From DQG towards DQG+T1+T2, one inequality at a time: dimethylberyllium (CH₃BeCH₃) with Be–C1 at 2.9 Å, (4e, 6o)

The model geometry is D3d, with these bond lengths in Å: each Be–C 1.72; C1–H1, C1–H2, C1–H3, C2–H4, C2–H5, C2–H6 1.09. Angles: C1–Be–C2 180°, H1–C1–Be 114°. Dihedrals: H1–C1–C2–H4 60°, H3–C1–C2–H4 180°. From there Be–C1 is set to 2.9 Å, the pieces moving rigidly. H is the Coulomb Hamiltonian of 4 electrons in the 6 natural orbitals of a ¹A′ CASSCF/cc-pVDZ solution, with 9 inner orbitals (7 a′, 2 a″) kept full. This finite model is defined by its integrals in double precision, and its lower bounds say nothing about the continuum.

Orbitals (Cs labels; main atomic weights; outer means beyond the valence shells):
1 (a′): σ(Be–C2); C2 2p 57%, Be 2s 21%
2 (a′): σ(Be–C1); C1 2p 52%, Be 2s 24%
3 (a′): σ*(Be–C1); Be 2s 38%, C1 2p 31%, Be 2p 18%
4 (a′): σ*(Be–C2); Be 2p 56%, Be 2s 14%, non-valence 13%
5 (a′), 6 (a″): partly outer

The determinant Φ with occupations |220000⟩ lies at −93.7435 hartree. E is H's lowest singlet eigenvalue, in millihartree (mEh) from there, and −E will be called the correlation energy. Starting from the DQG lower bound, how much does each short violated inequality of type T1 or T2 buy?

Energy bounds are rounded outwards (lower ones down, upper ones up). The gaps and percentages that follow come from the printed numbers, and are rounded up where marked ≤.

⟨H⟩ is linear in the one- and two-electron density matrices (the moments), so its minimum under conditions that every state obeys is a lower bound, here certified in interval arithmetic. The minimizing moments are called the optimum. With annihilators a, occupations n = a†a and their total N, ⟨B†B⟩ ≥ 0 for any linear combination B of monomials aa (D), a†a† (Q) or a†a (G). For aaa (T1) or a†aa (T2), the three-electron terms cancel in ⟨B†B + BB†⟩ ≥ 0. The moments are spin-invariant, and obey the sum rules ⟨X(N − 4)⟩ = ⟨XS_z⟩ = 0 for X = 1 or a†a.

Full CI (65 ¹A′ functions) gives a state Ψ with the leading weights |220000⟩ 0.893, |202000⟩ 0.093, |020200⟩ 0.0049, |020020⟩ 0.0027, |020002⟩ 0.0027, |021100⟩ 0.0013 and occupations 1.974, 1.810, 0.191, 0.013, 0.006, 0.006. Ψ proves E ≤ −65.4769 and is numerically exact, so a lower bound's gap to that is its own slack. DQG gives E ≥ −65.959, a gap of 0.74% of the correlation energy, and DQG+T1+T2 gives E ≥ −65.4770 (≤ 0.00016%, in 0.5 s). Each step below finds a few monomials that expose a violation in the last optimum, imposes the condition on all their combinations (a small block of its matrix), and minimizes again. Progress is given as a share of the way from DQG to DQG+T1+T2. Moments are uncertified, and those of the DQG optimum include the occupations 1.973, 1.809, 0.191, 0.014, 0.006, 0.006.

Step 1. The optimum violates T2 on orbitals 1 [σ(Be–C2)], 2 [σ(Be–C1)], 3 [σ*(Be–C1)] and 4 [σ*(Be–C2)]. Take B₁ = a†₄↓a₃↑a₁↑ and B₂ = a†₁↓a₂↑a₁↑ (braces are anticommutators).
rounded mean of | Ψ | DQG
{B₁†, B₁} = n₁↑n₃↑(1−n₄↓) + (1−n₁↑)(1−n₃↑)n₄↓ = n₄↓ + n₁↑n₃↑ − n₁↑n₄↓ − n₃↑n₄↓ | 0.0983 | 0.0966
{B₂†, B₂} = n₁↑(1−n₁↓)n₂↑ + (1−n₁↑)n₁↓(1−n₂↑) | 0.0002 | 0.0000
{B₁†, B₂} = [n₁↑ + (1−n₁↑)]a†₁↓a†₃↑a₄↓a₂↑ = a†₁↓a†₃↑a₄↓a₂↑ | −0.0033 | −0.0061
In the last column B₂ has a mean square of about zero, which by Cauchy–Schwarz leaves no room for such a cross term. For B = B₁ + 10B₂, ⟨B†B + BB†⟩ = 0.0966 + 100×0.0000 − 20×0.0061 = −0.0254, against 0.0523 in Ψ. Then E ≥ −65.894, up by 0.065, and 13% of the way.

Step 2. The optimum violates T2 on orbitals 2 [σ(Be–C1)], 3 [σ*(Be–C1)] and 4 [σ*(Be–C2)]. Take B₁ = a†₄↓a₄↑a₃↑ and B₂ = a†₂↓a₄↑a₂↑.
rounded mean of | Ψ | after step 1
{B₁†, B₁} = n₃↑n₄↑(1−n₄↓) + (1−n₃↑)(1−n₄↑)n₄↓ = n₄↓ + n₃↑n₄↑ − n₃↑n₄↓ − n₄↑n₄↓ | 0.00018 | 0.00012
{B₂†, B₂} = n₂↑(1−n₂↓)n₄↑ + (1−n₂↑)n₂↓(1−n₄↑) | 0.00021 | 0.00007
{B₁†, B₂} = [n₄↑ + (1−n₄↑)]a†₂↓a†₃↑a₄↓a₂↑ = a†₂↓a†₃↑a₄↓a₂↑ | 0.00015 | 0.00030
In the last column the cross term's size exceeds the Cauchy–Schwarz limit √(0.00012×0.00007) = 0.00009. For B = B₁ − B₂, ⟨B†B + BB†⟩ = 0.00012 + 0.00007 − 2×0.00030 = −0.00041, against 0.00009 in Ψ. Then E ≥ −65.878, up by 0.016, and 17% of the way.

Step 3. The optimum violates T2 on orbitals 1 [σ(Be–C2)], 2 [σ(Be–C1)] and 3 [σ*(Be–C1)]. Take B₁ = a†₂↓a₂↑a₁↑ and B₂ = a†₁↓a₃↑a₁↑.
rounded mean of | Ψ | after step 2
{B₁†, B₁} = n₁↑n₂↑(1−n₂↓) + (1−n₁↑)(1−n₂↑)n₂↓ = n₂↓ + n₁↑n₂↑ − n₁↑n₂↓ − n₂↑n₂↓ | 0.00018 | 0.00026
{B₂†, B₂} = n₁↑(1−n₁↓)n₃↑ + (1−n₁↑)n₁↓(1−n₃↑) | 0.00022 | 0.00010
{B₁†, B₂} = −[n₁↑ + (1−n₁↑)]a†₁↓a†₂↑a₃↑a₂↓ = −a†₁↓a†₂↑a₃↑a₂↓ | 0.00000 | −0.00031
In the last column the cross term's size exceeds the Cauchy–Schwarz limit √(0.00026×0.00010) = 0.00016. For B = B₁ + B₂, ⟨B†B + BB†⟩ = 0.00026 + 0.00010 − 2×0.00031 = −0.00026, against 0.00040 in Ψ. Then E ≥ −65.877, up by 0.001, and 17% of the way.

Step 4. The optimum violates T2 on orbitals 1 [σ(Be–C2)], 2 [σ(Be–C1)], 3 [σ*(Be–C1)] and 4 [σ*(Be–C2)]. Take B₁ = a†₄↓a₃↑a₁↑, B₂ = a†₁↓a₃↑a₂↑ and B₃ = a†₁↓a₂↑a₁↑.
rounded mean of | Ψ | after step 3
{B₁†, B₁} = n₁↑n₃↑(1−n₄↓) + (1−n₁↑)(1−n₃↑)n₄↓ = n₄↓ + n₁↑n₃↑ − n₁↑n₄↓ − n₃↑n₄↓ | 0.09826 | 0.09758
{B₂†, B₂} = (1−n₁↓)n₂↑n₃↑ + n₁↓(1−n₂↑)(1−n₃↑) | 0.00082 | 0.00066
{B₃†, B₃} = n₁↑(1−n₁↓)n₂↑ + (1−n₁↑)n₁↓(1−n₂↑) | 0.00018 | 0.00027
{B₁†, B₂} = −[n₃↑ + (1−n₃↑)]a†₁↑a†₁↓a₄↓a₂↑ = −a†₁↑a†₁↓a₄↓a₂↑ | −0.00163 | −0.00132
{B₁†, B₃} = [n₁↑ + (1−n₁↑)]a†₁↓a†₃↑a₄↓a₂↑ = a†₁↓a†₃↑a₄↓a₂↑ | −0.00326 | −0.00513
{B₂†, B₃} = −[(1−n₁↓)n₂↑ − n₁↓(1−n₂↑)]a†₃↑a₁↑ = (n₁↓ − n₂↑)a†₃↑a₁↑ | 0.00006 | −0.00034
For B = B₁ + 6B₂ + 12B₃, the last column gives ⟨B†B + BB†⟩ = 0.09758 + 36×0.00066 + 144×0.00027 − 12×0.00132 − 24×0.00513 − 144×0.00034 = −0.02770, against 0.06454 in Ψ. Then E ≥ −65.862, up by 0.015, and 20% of the way.

Step 5. The optimum violates T2 on orbitals 1 [σ(Be–C2)], 2 [σ(Be–C1)], 3 [σ*(Be–C1)] and 4 [σ*(Be–C2)]. Take B₁ = a†₄↓a₂↑a₁↑, B₂ = a†₁↓a₃↑a₂↑ and B₃ = a†₁↓a₃↑a₁↑.
rounded mean of | Ψ | after step 4
{B₁†, B₁} = n₁↑n₂↑(1−n₄↓) + (1−n₁↑)(1−n₂↑)n₄↓ = n₄↓ + n₁↑n₂↑ − n₁↑n₄↓ − n₂↑n₄↓ | 0.89367 | 0.89403
{B₂†, B₂} = (1−n₁↓)n₂↑n₃↑ + n₁↓(1−n₂↑)(1−n₃↑) | 0.00082 | 0.00062
{B₃†, B₃} = n₁↑(1−n₁↓)n₃↑ + (1−n₁↑)n₁↓(1−n₃↑) | 0.00022 | 0.00011
{B₁†, B₂} = [n₂↑ + (1−n₂↑)]a†₁↑a†₁↓a₄↓a₃↑ = a†₁↑a†₁↓a₄↓a₃↑ | −0.02389 | −0.02232
{B₁†, B₃} = [n₁↑ + (1−n₁↑)]a†₁↓a†₂↑a₄↓a₃↑ = a†₁↓a†₂↑a₄↓a₃↑ | −0.00115 | −0.00260
{B₂†, B₃} = [(1−n₁↓)n₃↑ − n₁↓(1−n₃↑)]a†₂↑a₁↑ = −(n₁↓ − n₃↑)a†₂↑a₁↑ | −0.00004 | −0.00023
For B = B₁ + 25B₂ + 23B₃, the last column gives ⟨B†B + BB†⟩ = 0.89403 + 625×0.00062 + 529×0.00011 − 50×0.02232 − 46×0.00260 − 1150×0.00023 = −0.16038, against 0.22915 in Ψ. Then E ≥ −65.851, up by 0.011, and 22% of the way.

Step 6. The optimum violates T2 on orbitals 1 [σ(Be–C2)], 2 [σ(Be–C1)], 3 [σ*(Be–C1)] and 4 [σ*(Be–C2)]. Take B₁ = a†₄↓a₂↑a₁↑, B₂ = a†₂↓a₃↑a₁↑ and B₃ = a†₁↓a₃↑a₂↑.
rounded mean of | Ψ | after step 5
{B₁†, B₁} = n₁↑n₂↑(1−n₄↓) + (1−n₁↑)(1−n₂↑)n₄↓ = n₄↓ + n₁↑n₂↑ − n₁↑n₄↓ − n₂↑n₄↓ | 0.89367 | 0.89403
{B₂†, B₂} = n₁↑(1−n₂↓)n₃↑ + (1−n₁↑)n₂↓(1−n₃↑) | 0.10412 | 0.10269
{B₃†, B₃} = (1−n₁↓)n₂↑n₃↑ + n₁↓(1−n₂↑)(1−n₃↑) | 0.00082 | 0.00062
{B₁†, B₂} = −[n₁↑ + (1−n₁↑)]a†₂↑a†₂↓a₄↓a₃↑ = −a†₂↑a†₂↓a₄↓a₃↑ | −0.00701 | −0.00602
{B₁†, B₃} = [n₂↑ + (1−n₂↑)]a†₁↑a†₁↓a₄↓a₃↑ = a†₁↑a†₁↓a₄↓a₃↑ | −0.02389 | −0.02223
{B₂†, B₃} = −[n₃↑ + (1−n₃↑)]a†₁↑a†₁↓a₂↓a₂↑ = −a†₁↑a†₁↓a₂↓a₂↑ | −0.00303 | −0.00513
For B = B₁ + 2B₂ + 31B₃, the last column gives ⟨B†B + BB†⟩ = 0.89403 + 4×0.10269 + 961×0.00062 − 4×0.00602 − 62×0.02223 − 124×0.00513 = −0.13785, against 0.21323 in Ψ. Then E ≥ −65.818, up by 0.033, and 29% of the way.

Step 7. The optimum violates T2 on orbitals 3 [σ*(Be–C1)], 4 [σ*(Be–C2)] and 5 [partly outer]. Take B₁ = a†₄↓a₅↓a₃↑ and B₂ = a†₅↑a₄↑a₃↑.
rounded mean of | Ψ | after step 6
{B₁†, B₁} = n₃↑(1−n₄↓)n₅↓ + (1−n₃↑)n₄↓(1−n₅↓) = n₄↓ − n₃↑n₄↓ + n₃↑n₅↓ − n₄↓n₅↓ | 0.00563 | 0.00669
{B₂†, B₂} = n₃↑n₄↑(1−n₅↑) + (1−n₃↑)(1−n₄↑)n₅↑ | 0.00338 | 0.00238
{B₁†, B₂} = [n₃↑ + (1−n₃↑)]a†₅↑a†₅↓a₄↓a₄↑ = a†₅↑a†₅↓a₄↓a₄↑ | 0.00414 | 0.00419
In the last column the cross term's size exceeds the Cauchy–Schwarz limit √(0.00669×0.00238) = 0.00399. For B = B₁ − 2B₂, ⟨B†B + BB†⟩ = 0.00669 + 4×0.00238 − 4×0.00419 = −0.00055, against 0.00259 in Ψ. Then E ≥ −65.817, up by 0.001, and 29% of the way.

Step 8. The optimum violates T2 on orbitals 3 [σ*(Be–C1)], 4 [σ*(Be–C2)] and 6 [partly outer]. Take B₁ = a†₄↓a₆↓a₃↑ and B₂ = a†₆↑a₄↑a₃↑.
rounded mean of | Ψ | after step 7
{B₁†, B₁} = n₃↑(1−n₄↓)n₆↓ + (1−n₃↑)n₄↓(1−n₆↓) = n₄↓ − n₃↑n₄↓ + n₃↑n₆↓ − n₄↓n₆↓ | 0.00563 | 0.00687
{B₂†, B₂} = n₃↑n₄↑(1−n₆↑) + (1−n₃↑)(1−n₄↑)n₆↑ | 0.00338 | 0.00217
{B₁†, B₂} = [n₃↑ + (1−n₃↑)]a†₆↑a†₆↓a₄↓a₄↑ = a†₆↑a†₆↓a₄↓a₄↑ | 0.00414 | 0.00418
In the last column the cross term's size exceeds the Cauchy–Schwarz limit √(0.00687×0.00217) = 0.00386. For B = B₁ − 2B₂, ⟨B†B + BB†⟩ = 0.00687 + 4×0.00217 − 4×0.00418 = −0.00117, against 0.00259 in Ψ. Then E ≥ −65.815, up by 0.002, and 30% of the way.

Some later steps, taken in the same way:
step | type | the block's lowest eigenvalue | E ≥ | of the way | gap over −E
10 | T2 | −0.00012 | −65.797 | 34% | 0.49%
15 | T2 | −0.000086 | −65.789 | 35% | 0.48%
20 | T2 | −0.000063 | −65.772 | 39% | 0.45%
30 | T2 | −0.000085 | −65.739 | 46% | 0.40%
40 | T2 | −0.000010 | −65.685 | 57% | 0.32%

At step 10, withdrawing the block of step 1, 2, 3, 4, 5, 6, 7 or 8 would cost under 0.001, under 0.001, under 0.001, 0.017, 0.022, 0.031, 0.002 or 0.002 mEh. After step 40, the whole matrices still have an eigenvalue of −0.00029 in T1 and −0.00063 in T2.